Power iteration with two-sided bounds for the Bose–Hubbard model on a square pyramid

The bonds ⟨ij⟩ are 1–2, 1–4, 1–5, 2–3, 2–5, 3–4, 3–5, 4–5. N bosons have H = −Σ t(bᵢ†bⱼ + bⱼ†bᵢ) + Σ U nᵢ(nᵢ − 1)/2. Enclose the lowest eigenvalue E₀ for
  (a) N = 2; t = 1 on 1–2, 1–4, 2–3, 3–4 and 2 elsewhere; U = 12 on site 5 and 1 elsewhere
  (b) N = 2; t = 1; U = 4
  (c) N = 2; t = 2 on 1–2, 1–4, 2–3, 3–4 and 1 elsewhere; U = 8 on site 5 and −2 elsewhere
  (d) N = 2; t = 1; U = −2

Bounds are rounded outwards (lower ones down, upper ones up). Percentages come from the rounded numbers as printed.

(a) Use the symmetric wavefunction ψ of the N positions, labelled by the sites' occupations. A hop from a site with n bosons then carries a factor n. No off-diagonal element is positive, so by Perron–Frobenius some ground state is nonnegative and has every symmetry. Up to the site permutations (1 2 3 4) and (1 3), the amplitudes (with their weights) are ψ₁ on 20000 (4), ψ₂ on 11000 (8), ψ₃ on 10100 (4), ψ₄ on 10001 (8), ψ₅ on 00002 (1). The weight w counts the configurations that share an amplitude, times N!/Π nᵢ!. H is symmetric for the squared norm Σ wψ², and ⟨H⟩ = Σ wψ(Hψ)/Σ wψ². On the amplitudes, H acts as
  (Hψ)₁ = ψ₁ − 4ψ₂ − 4ψ₄
  (Hψ)₂ = −2ψ₁ − 2ψ₃ − 4ψ₄
  (Hψ)₃ = −4ψ₂ − 4ψ₄
  (Hψ)₄ = −2ψ₁ − 4ψ₂ − 2ψ₃ − 2ψ₄ − 2ψ₅
  (Hψ)₅ = −16ψ₄ + 12ψ₅

For any positive ψ, E₀ lies between the least and the greatest ratio Hψ/ψ (Collatz–Wielandt), taken entry by entry. A well-chosen constant minus H amplifies the ground state. Apply 11 − H repeatedly, removing common factors. Each row gives valid bounds, rounded outwards, with the first entry that sets each, and the best are kept:
ψ | Hψ | least ratio | greatest ratio
(1, 1, 1, 1, 1) | (−7, −8, −8, −12, −4) | −12.0000 (ψ₄) | −4.0000 (ψ₅)
(18, 19, 19, 23, 15) | (−150, −166, −168, −226, −188) | −12.5334 (ψ₅) | −8.3333 (ψ₁)
(348, 375, 377, 479, 353) | (−3068, −3366, −3416, −4614, −3428) | −9.7111 (ψ₅) | −8.8160 (ψ₁)
The last ψ has ⟨H⟩ = −38410916/4138069 ≤ −9.2823.

Hence −9.7111 ≤ E₀ ≤ −9.2823, a gap of 4.6% of the trial energy's depth below the best unsymmetrized configuration (at 0). Numerically (uncertified) E₀ ≈ −9.2933, so the lower bound has 97% of the slack.

(b) Now
  (Hψ)₁ = 4ψ₁ − 4ψ₂ − 2ψ₄
  (Hψ)₂ = −2ψ₁ − 2ψ₃ − 2ψ₄
  (Hψ)₃ = −4ψ₂ − 2ψ₄
  (Hψ)₄ = −ψ₁ − 2ψ₂ − ψ₃ − 2ψ₄ − ψ₅
  (Hψ)₅ = −8ψ₄ + 4ψ₅

Apply 4 − H repeatedly:
ψ | Hψ | least ratio | greatest ratio
(1, 1, 1, 1, 1) | (−2, −6, −6, −7, −4) | −7.0000 (ψ₄) | −2.0000 (ψ₁)
(6, 10, 10, 11, 8) | (−38, −54, −62, −66, −56) | −7.0000 (ψ₅) | −5.4000 (ψ₂)
(31, 47, 51, 55, 44) | (−174, −274, −298, −330, −264) | −6.0000 (ψ₄) | −5.6129 (ψ₁)
(149, 231, 251, 275, 220) | (−878, −1350, −1474, −1632, −1320) | −6.0000 (ψ₅) | −5.8441 (ψ₂)
The last ψ has ⟨H⟩ = −8378784/1421096 ≤ −5.8960.

Hence −6 ≤ E₀ ≤ −5.8960, a gap of 1.8% of the trial energy's depth below the best unsymmetrized configuration (at 0). Numerically E₀ ≈ −5.8964, so the lower bound has over 99% of the slack.

(c) Now
  (Hψ)₁ = −2ψ₁ − 8ψ₂ − 2ψ₄
  (Hψ)₂ = −4ψ₁ − 4ψ₃ − 2ψ₄
  (Hψ)₃ = −8ψ₂ − 2ψ₄
  (Hψ)₄ = −ψ₁ − 2ψ₂ − ψ₃ − 4ψ₄ − ψ₅
  (Hψ)₅ = −8ψ₄ + 8ψ₅

Apply 5 − H repeatedly:
ψ | Hψ | least ratio | greatest ratio
(1, 1, 1, 1, 1) | (−12, −10, −10, −9, 0) | −12.0000 (ψ₁) | 0.0000 (ψ₅)
(17, 15, 15, 14, 5) | (−182, −156, −148, −123, −72) | −14.4000 (ψ₅) | −8.7857 (ψ₄)
(267, 231, 223, 193, 97) | (−2768, −2346, −2234, −1821, −768) | −10.3671 (ψ₁) | −7.9175 (ψ₅)
The last ψ has ⟨H⟩ = −12170480/1218361 ≤ −9.9892.

Hence −10.3671 ≤ E₀ ≤ −9.9892, a gap of 4.7% of the trial energy's depth below the best unsymmetrized configuration (at −2). Numerically E₀ ≈ −10.0104, so the lower bound has 94% of the slack.

(d) Now
  (Hψ)₁ = −2ψ₁ − 4ψ₂ − 2ψ₄
  (Hψ)₂ = −2ψ₁ − 2ψ₃ − 2ψ₄
  (Hψ)₃ = −4ψ₂ − 2ψ₄
  (Hψ)₄ = −ψ₁ − 2ψ₂ − ψ₃ − 2ψ₄ − ψ₅
  (Hψ)₅ = −8ψ₄ − 2ψ₅

Apply −H repeatedly:
ψ | Hψ | least ratio | greatest ratio
(1, 1, 1, 1, 1) | (−8, −6, −6, −7, −10) | −10.0000 (ψ₅) | −6.0000 (ψ₂)
(8, 6, 6, 7, 10) | (−54, −42, −38, −50, −76) | −7.6000 (ψ₅) | −6.3333 (ψ₃)
(27, 21, 19, 25, 38) | (−188, −142, −134, −176, −276) | −7.2632 (ψ₅) | −6.7619 (ψ₂)
(94, 71, 67, 88, 138) | (−648, −498, −460, −617, −980) | −7.1015 (ψ₅) | −6.8656 (ψ₃)
(648, 498, 460, 617, 980) | (−4522, −3450, −3226, −4318, −6896) | −7.0368 (ψ₅) | −6.9277 (ψ₂)
The last ψ has ⟨H⟩ = −59473392/8515960 ≤ −6.9837.

Hence −7.0368 ≤ E₀ ≤ −6.9837, a gap of 1.1% of the trial energy's depth below the best unsymmetrized configuration (at −2). Numerically E₀ ≈ −6.9840, so the lower bound has over 99% of the slack.